Delsarte–Yudin and Cohn–Woo three-point bounds for 17 particles on the sphere S² with the Riesz repulsion 1/r⁶

N = 17 classical particles lie on the unit sphere in ℝ³, and r is the chord between two. The energy E sums 1/r⁶ over all 136 pairs, and E₀ is its minimum.

Bounds are rounded outwards (lower ones down, upper ones up). The percentages that pairs and triples leave or close come from the printed bounds.

With t = x·y = 1 − r²/2, a pair has f(t) = 1/(2 − 2t)³. The zonal polynomials of S² are P₁ = t, P₂ = (3t² − 1)/2, P₃ = (5t³ − 3t)/2, P₄ = (35t⁴ − 30t² + 3)/8, P₅ = (63t⁵ − 70t³ + 15t)/8, P₆ = (231t⁶ − 315t⁴ + 105t² − 5)/16, P₇ = (429t⁷ − 693t⁵ + 315t³ − 35t)/16, … By the addition theorem, each structure factor S_k = 1 + (2/17) Σ_pairs P_k(t) is a sum of squares. For h = Σ c_k P_k,
E = 144.5 c₀ − 8.5 h(1) + Σ_pairs (f − h) + 8.5 Σ_(k≥1) c_k S_k,
so E₀ ≥ 144.5 c₀ − 8.5 h(1) if h ≤ f and c₁, c₂, … ≥ 0.

Where should h touch f? The uniform moments are ⟨t^j⟩ = 0, 1/3, 0, 1/5, 0, 1/7, 0, … If S₁ to S_m vanished, a particle's 16 partners would have Σ t^j = 17⟨t^j⟩ − 1 = −1, 14/3, −1, 12/5, −1, 10/7, −1, … up to j = m. Rule m, the Gauss or Radau quadrature for these sums, puts w partners at each root t of a polynomial. As f's derivatives are nonnegative, its Hermite interpolant there is an h ≤ f. Each has c_k ≥ 0, and proves E₀ ≥ 8.5 Σ w f. The last column is the rule's own 1 + Σ w P_(m+1)(t), which no real configuration can make negative. All entries are calculated from the unrounded t and w.
m | polynomial | t (w) | f(t) | lower bound | S_(m+1)
1 | 16t + 1 | −1/16 (16) | 0.1042 | 14.1 | −6.9
2 | (t + 1)(45t − 11) | −1 (3.95), 0.244 (12.05) | 0.01563, 0.2898 | 30.2 | −6.9
3 | 39t² + 6t − 11 | −0.614 (7.78), 0.460 (8.22) | 0.02976, 0.7925 | 57.3 | −4.1
4 | (t + 1)(55t² − 10t − 11) | −1 (1.68), −0.365 (7.84), 0.547 (6.48) | 0.01563, 0.04910, 1.347 | 77.6 | −3.2
5 | 40t³ + 15t² − 18t − 3 | −0.814 (3.91), −0.155 (6.68), 0.594 (5.41) | 0.02093, 0.08114, 1.873 | 91.51 | −0.70
6 | (t + 1)(175t³ + 45t² − 75t − 9) | −1 (0.53), −0.742 (3.92), −0.116 (6.28), 3/5 (5.27) | 0.01563, 0.02366, 0.09003, 1.953 | 93.16 | 3.6
At m = 7, 35t⁴ + 140t³ + 30t² − 60t − 9 has a root outside (−1, 1). Rule 6 has S₈ = 4.5, S₉ = −2.5, S₁₀ = 0.65, S₁₁ = 0.44, S₁₂ = 0.89. Imposing S_k ≥ 0 up to k = 22 gives 94.03.

For an explicit h of degree 6, round the nodes to −1, −0.7, −0.7, −0.1, −0.1, 0.6, 0.6 (doubled where h is tangent). Calculated unrounded and shown to 4 decimals, f's divided differences are
order 0: 0.0156, 0.0254, 0.0254, 0.0939, 0.0939, 1.9531, 1.9531
order 1: 0.0327, 0.0449, 0.1141, 0.2561, 2.656, 14.6484
order 2: 0.0406, 0.1154, 0.2367, 3.4284, 17.132
order 3: 0.0831, 0.2022, 2.4552, 19.5766
order 4: 0.1323, 1.7331, 13.1703
order 5: 1.0005, 8.7979
order 6: 4.8734
h = 0.0156 + 0.0327(t + 1) + 0.0406(t + 1)(t + 0.7) + 0.0831(t + 1)(t + 0.7)² + 0.1323(t + 1)(t + 0.7)²(t + 0.1) + 1.0005(t + 1)(t + 0.7)²(t + 0.1)² + 4.8734(t + 1)(t + 0.7)²(t + 0.1)²(t − 0.6)
= 0.1145 + 0.1476t − 0.6243t² + 0.1829t³ + 6.7297t⁴ + 10.7473t⁵ + 4.8734t⁶
= 1.9486 + 4.8633 P₁ + 5.75 P₂ + 4.8497 P₃ + 3.0572 P₄ + 1.3647 P₅ + 0.3376 P₆.
Here f − h = (t + 1)(t + 0.7)²(t + 0.1)²(t − 0.6)² f⁽⁷⁾(ξ)/5040 ≥ 0, h(1) = 22.1711 and E₀ ≥ 93.1.

Could real particles follow rule 6? Call its shells A, B, C, D. The polynomials ℓ_a = Σ ℓ_ak P_k that are 1 on shell a and 0 on the others are −0.0938 − 0.4688 P₁ − 0.4688 P₂ − 1.0938 P₃, 0.4723 + 0.213 P₁ + 1.5837 P₂ + 1.843 P₃, 0.1626 − 0.7487 P₁ − 1.921 P₂ − 1.0097 P₃, 0.4588 + 1.0045 P₁ + 0.8061 P₂ + 0.2604 P₃. Sums of their products would be uniform averages, so a pair in shell c, at t, would carry 17 Σ ℓ_ak ℓ_bk P_k(t)/n_k − ℓ_a(1)δ_bc − ℓ_b(1)δ_ac triangles with the other sides a and b, where n_k = 1, 3, 5, 7 counts harmonics. The table uses the unrounded t and ℓ, and takes each triangle on one of its sides.
ab on c | Gram determinant | count
AA on A | −4 | 0.996
AB on A | −3.033 | −1.928
AC on A | −1.245 | 1.649
AD on A | −0.16 | −1.186
BB on A | −2.2 | 3.814
BC on A | −0.735 | −3.615
BD on A | −0.02 | 5.646
CC on A | −0.053 | 7.344
CD on A | −0.235 | 0.904
DD on A | −1.44 | −0.094
BB on B | −1.465 | −1.086
BC on B | −0.24 | 1.713
BD on B | 0.2 | 1.773
CC on B | 0.404 | 2.4
CD on B | 0.18 | 2.659
DD on B | −0.804 | 0.072
CC on C | 0.957 | 1.514
CD on C | 0.629 | 1.65
DD on C | 0.183 | 1.886
DD on D | 0.352 | 1.979
The count is negative for AB on A, AD on A, BC on A, DD on A and BB on B. The count is positive, although a negative determinant forbids the triangle, for AA on A, AC on A, BB on A, BD on A, CC on A, CD on A, BC on B and DD on B.

For three distinct particles x, y, z let u = x·y, v = x·z, p = y·z − uv and q = (1 − u²)(1 − v²). The zonal polynomials of the azimuths about x become Q₀ = 1, Q₁ = p, Q₂ = 2p² − q, Q₃ = 4p³ − 3pq, Q₄ = 8p⁴ − 8p²q + q², Q₅ = 16p⁵ − 20p³q + 5pq², … Averaged over triples, M_k[i, j] = 15⟨u^i v^j Q_k⟩ + ⟨u^(i+j) (1 − u²)^k⟩ is positive semidefinite, by the same addition theorem, and the Gram determinant requires q ≥ p². A semidefinite program adds this up to total degree D, and interval arithmetic verifies its bound.
D | moments | nearest shells t (w) with w > 0.06, uncertified | lower bound | seconds
12 | 101 | …, −0.58 (0.5), −0.23 (3.9), 0.01 (2.8), 0.55 (0.9), 0.61 (4.3) | 94.62 | 0.95
14 | 146 | …, −0.27 (3.1), −0.04 (3.3), 0.26 (0.5), 0.58 (2.5), 0.63 (2.5) | 96.34 | 3.6
16 | 203 | …, −0.23 (3.1), −0.02 (3), 0.39 (0.5), 0.6 (3.6), 0.65 (1.2) | 96.88 | 11

The best of 1000 numerical descents has, numerically, the point group D5h, 3 kinds of site (10 + 5 + 2) and the Delaunay coordinations 5 (×12), 6 (×5). Its pairs lie at t = −1 (×1), −0.883 (×10), −0.809 (×5), −0.784 (×10), −0.620 (×10), −0.242 (×20), −0.195 (×10), −0.113 (×10), 0 (×10), 0.230 (×5), 0.309 (×5), 0.575 (×10), 0.620 (×10), 0.634 (×20), where f = 0.01563, 0.01874, 0.02111, 0.02201, 0.02938, 0.06519, 0.07327, 0.09074, 0.1250, 0.2739, 0.3789, 1.628, 2.286, 2.560 (at the unrounded t). Its verified energy gives 96.88 ≤ E₀ ≤ 98.62. Pairs alone leave 4.7% of the upper bound. Triples close 12.9% of that at D = 12, 50.3% at D = 14 and 62.1% at D = 16, leaving 1.8%.

At D = 14 the gain over pairs (uncertified) falls to 94% without M₀, 6% without M₁, 56% without M₂, 55% without M₃, 77% without M₄ and 71% without M₅. It stays above 95% without q ≥ p². These tests don't cover the other constraints. At D = 16, S₁ to S₁₀ are 0.00028, 0.0023, 0.0023, 0.0041, 0.0063, 0.20, 4.0, 2.1, 0.21, 0.11 in the relaxed optimum and 0, 0.0044, 0, 0.0063, 0.12, 0.16, 3.8, 2.1, 0.011, 0.81 in the trial. On the trial, the certificate's slack comes from penalized triangles (52%), M₄ (21%), M₂ (11%) and smaller terms (16%). No pair's slack can exceed the gap, so interval bounds on it show that a ground state has every r ≥ 0.6.